The hyperfine ground state of an organic radical with 19 nuclei

A spin 1/2, S₁, has H = Σ A S₁·I (model values, MHz) with 2 × ²H (I = 1, A = 24), 3 × ²H (I = 1, A = 5), 4 × ¹⁴N (I = 1, A = −6), 4 × ¹⁴N (I = 1, A = −12) and 6 × ¹³C (I = 1/2, A = −30). Bound the lowest energy E₀.

Bounds are rounded outwards (lower ones down, upper ones up), term by term in the sums for δ. Errors come from the printed bounds.

E₀ is at least the sum of the minima of H's parts, and for spins a ≤ b a dot product lies between −a(b+1) and ab. Nucleus by nucleus, E₀ ≥ −2×24×(1/2)×(1 + 1) − 3×5×(1/2)×(1 + 1) − 4×6×(1/2)×1 − 4×12×(1/2)×1 − 6×30×(1/2)×(1/2) = −144.

Call the groups' total spins S₂ to S₆. A star of bonds has no sign problem, so by Perron–Frobenius the ground state has each at its largest size, K = 2×1 = 2 for S₂, 3×1 = 3 for S₃, 4×1 = 4 for S₄, 4×1 = 4 for S₅ and 6×1/2 = 3 for S₆. Lieb–Mattis gives its total spin, S = |2 + 3 − 4 − 4 − 3 − 1/2| = 13/2. The collinear state gives E₀ ≤ −(1/2)×(24×2 + 5×3 + 6×4 + 12×4 + 30×3) = −112.5, and group by group E₀ ≥ −24×(1/2)×(2 + 1) − 5×(1/2)×(3 + 1) − 6×(1/2)×4 − 12×(1/2)×4 − 30×(1/2)×3 = −127.

Slice the couplings into nested layers, each with one coupling to a sum of spins S(…):
  19 S₁·S₂ ≥ −19×(1/2)×(2 + 1) = −28.5
  5 S₁·S(2,3) ≥ −5×(1/2)×(5 + 1) = −15
  −6 S₁·S₄ ≥ −6×(1/2)×4 = −12
  −12 S₁·S₅ ≥ −12×(1/2)×4 = −24
  −30 S₁·S₆ ≥ −30×(1/2)×3 = −45
So E₀ ≥ −124.5.

The negative couplings give at least −81, and the positive ones can be treated better. For spin 1/2 and A > 0 the ground state has every group up and the central spin down, mixed with single flip-flops. Its energy is −ΣAK/2 − δ, where the secular equation reads δ = Σ A²K/(2ΣAK + 2δ − A). Here 2ΣAK = 126 and A²K = 24²×2 = 1152, 5²×3 = 75. The right side falls with δ, so upper and lower bounds alternate, starting from half the largest A:
  δ ≤ 12 gives δ ≥ 1152/126 + 75/145 ≥ 9.142 + 0.517 = 9.659
  δ ≥ 9.659 gives δ ≤ 1152/121.318 + 75/140.318 ≤ 9.5 + 0.54 = 10.04
  δ ≤ 10.04 gives δ ≥ 1152/122.08 + 75/141.08 ≥ 9.4364 + 0.5316 = 9.968
  δ ≥ 9.968 gives δ ≤ 1152/121.936 + 75/140.936 ≤ 9.4476 + 0.5322 = 9.9798
So E₀ ≥ −81 − (126/4 + 9.9798) = −122.4798.

From above, couple spins of sizes a and b to c (a ⊗ b → c), step by step. In a coupled state Sᵢ acts as gᵢS(X) (projection theorem), with g = 1 at first. Joining X to Y adds the energy G times the product S(X)·S(Y), where G = Σ A gᵢgⱼ over the bonds between them:
  Align S(1,5,6) to 15/2: g = 1/15 for spin 1/2, 2/5 for spin 3 and 8/15 for spin 4, inner bonds −12×2 − 30×1.5 = −69.
  S(1,5,6) with S₂, 15/2 ⊗ 2 → 11/2: product (35.75 − 63.75 − 6)/2 = −17, G = 24×(1/15) = 1.6, energy −27.2; g scales by (63.75 − 17)/35.75 = 17/13 and −4/13.
  S(1,2,5,6) with S₄, 11/2 ⊗ 4 → 19/2: product (99.75 − 35.75 − 20)/2 = 22, G = −6×(17/195) = −34/65, energy −748/65; g scales by (35.75 + 22)/99.75 = 11/19 and 8/19.
  S(1,2,4,5,6) with S₃, 19/2 ⊗ 3 → 13/2: product (48.75 − 99.75 − 12)/2 = −31.5, G = 5×(187/3705) = 187/741, energy −3927/494.
So E₀ ≤ −69 − 27.2 − 748/65 − 3927/494 < −115.65, with S = 13/2.

Diagonalizing 1408 states certifies −117.564 ≤ E₀ ≤ −117.563 MHz. Measured from the upper end, and relative to the 5.063 that it gains below the collinear state, the errors are 522% for nuclei, 186% for groups, 137% for layers, 97.1% for δ and 38% for the coupled state. At total Sᶻ = 13/2, ⟨Sᶻ⟩ ≈ 0.434 for S₁, −1.695 for S₂, −2.591 for S₃, 3.849 for S₄, 3.763 for S₅ and 2.740 for S₆.